Band bottom of a tetragonal array of quantum dots with space group P4₂2₁2

A particle in the infinite continuum has H = −∇²/(4π²) + V. The cell is spanned by perpendicular vectors of lengths 1, 1 and 1.5. With centres in fractional coordinates, V = −1.5 in balls of radius 0.18 centred at (0.15, 1/4, 0.85), (1/4, 0.15, 0.15), (1/4, 0.65, 0.35), (0.35, 3/4, 0.65), (0.65, 1/4, 0.65), (3/4, 0.35, 0.35), (3/4, 0.85, 0.15) and (0.85, 3/4, 0.85); and V = 0 elsewhere. Bound its least energy E₀.

Bounds are rounded outwards (lower ones down, upper ones up), and each term in a sum's upper bound is rounded up. Percentage widths come from the printed numbers.

The balls fill f = 8×(4π/3)×0.18³/1.5 ≈ 0.13028813 of the cell. So ⟨V⟩ ≈ −0.195432, its variance is σ² ≈ 0.254955, and −1.5 ≤ E₀ ≤ −0.1954. Wave vectors are listed in the reciprocal basis, so exp(2πi G·r) is periodic for integers G = (h, j, l), and |G|² = h² + j² + (4/9)l². The ground state is periodic, and every wave but the constant has kinetic energy t = |G|² ≥ 4/9. Temple's bound fails, since 4/9 − 1.5 doesn't exceed ⟨V⟩. Capping all those t at 4/9 lowers H to 4/9 + V minus 4/9 times the projector on the constant. So E is a lower bound if 4/9 + V − E is positive, with harmonic mean at least 4/9. At E = −1.1323 that mean is 1/(0.13028813/(4/9 − 0.3677) + 0.86971187/(4/9 + 1.1323)) ≈ 0.44459.

The Fourier coefficients are V(G) = V f F S, where F = 3(sin x − x cos x)/x³ at x = 2π|G| × radius, and S is the mean of exp(−2πi G·r) over the centres. Let w sum |V(G)|² over a set of equivalent G, so that by Parseval the w total σ². Among the first shells, it vanishes for (0, 0, 1), (1, 0, 0), (1, 1, 0) and (1, 1, 2). Off the constant, H ≥ t − 1.5, so by the Schur complement any E below −19/18 with Σ w/(t − 1.5 − E) ≤ ⟨V⟩ − E is a lower bound. Try E = −1.0556, with F and w calculated from unrounded values:

G | count | t | x | F | S | w | w/(t − 0.4444) ≤
(1, 0, 1) | 8 | 13/9 | 1.36 | 0.827 | 0.173 | 0.00624 | 0.00624
(0, 0, 2) | 2 | 16/9 | 1.51 | 0.790 | −0.309 | 0.00456 | 0.00342
(1, 1, 1) | 8 | 22/9 | 1.77 | 0.720 | −0.476 | 0.03585 | 0.01793
(1, 0, 2) | 8 | 25/9 | 1.88 | 0.687 | 0.280i | 0.01126 | 0.00483

The remaining 0.19705, or 77% of σ², has t ≥ 4 and adds at most 0.05542. The total, 0.08784, is under ⟨V⟩ − E ≥ 0.86016, so E₀ ≥ −1.0556, which beats −1.1323.

In real space, cut out a ball of radius 0.235 around each dot, with a free (Neumann) wall, which can only lower the energy. These don't overlap, and H ≥ 0 between them. At E = −0.7144 the radial solution sin(qr)/r has q ≈ 5.56904, no node, and u′/u ≈ −1.9988 at r = 0.18. The outer solution, with decay rate 5.310686 and no slope at the wall, has the lower value −1.9993 there. Joined, they make a positive u with Hu ≥ Eu, so E₀ ≥ −0.7144, which is better than −1.0556.

Now keep all waves below t = Λ, and write [g] for a function's matrix in them. Schur's bound subtracts ([V²] − [V]²)/(Λ − 1.5 − E) from [V]. Capping the kinetic energy at Λ replaces [V] by [1/(Λ + V − E)]⁻¹ − Λ + E, since a positive g is at least [1/g]⁻¹. Either way, E is a lower bound if t plus that matrix has no eigenvalue below E.

waves | Λ | Ritz (upper) | Schur | capped | width/(⟨V⟩ − E₀) | time
1 | 4/9 | −0.19 | −1.29 | −1.14 | 1492% | 5 ms
17 | 2 | −0.20 | −0.48 | −0.43 | 361% | 6 ms
45 | 4 | −0.222 | −0.315 | −0.301 | 124% | 8 ms
145 | 76/9 | −0.255 | −0.272 | −0.270 | 24% | 60 ms
375 | 16 | −0.2583 | −0.2640 | −0.2638 | 8.6% | 0.6 s
1009 | 265/9 | −0.2591 | −0.2614 | −0.2614 | 3.6% | 12 s

So −0.2614 ≤ E₀ ≤ −0.2591. The table's percentages take ⟨V⟩ − E₀ as 0.063668. From 145 waves on, the width falls about as Λ^−1.5. The Ritz state has kinetic energy 0.078, and 22% of its weight in the balls, which fill 13%.

Second-order perturbation theory has Σw/t ≈ 0.00432 + 0.00257 + 0.01467 + 0.00405, plus at most 0.04927. Its energy, in [−0.2704, −0.2210], isn't placed on either side of E₀ by these bounds.

At other strengths:

V scaled by | ⟨V⟩ | capped, one wave | E₀ from 375 waves
−1 | 0.1954 | 0.0457 | [0.1517, 0.1547]
0.25 | −0.0489 | −0.1167 | [−0.05244, −0.05217]
1 | −0.1954 | −1.1323 | [−0.2638, −0.2583]
4 | −0.7817 | −5.6175 | [−2.47, −2.33]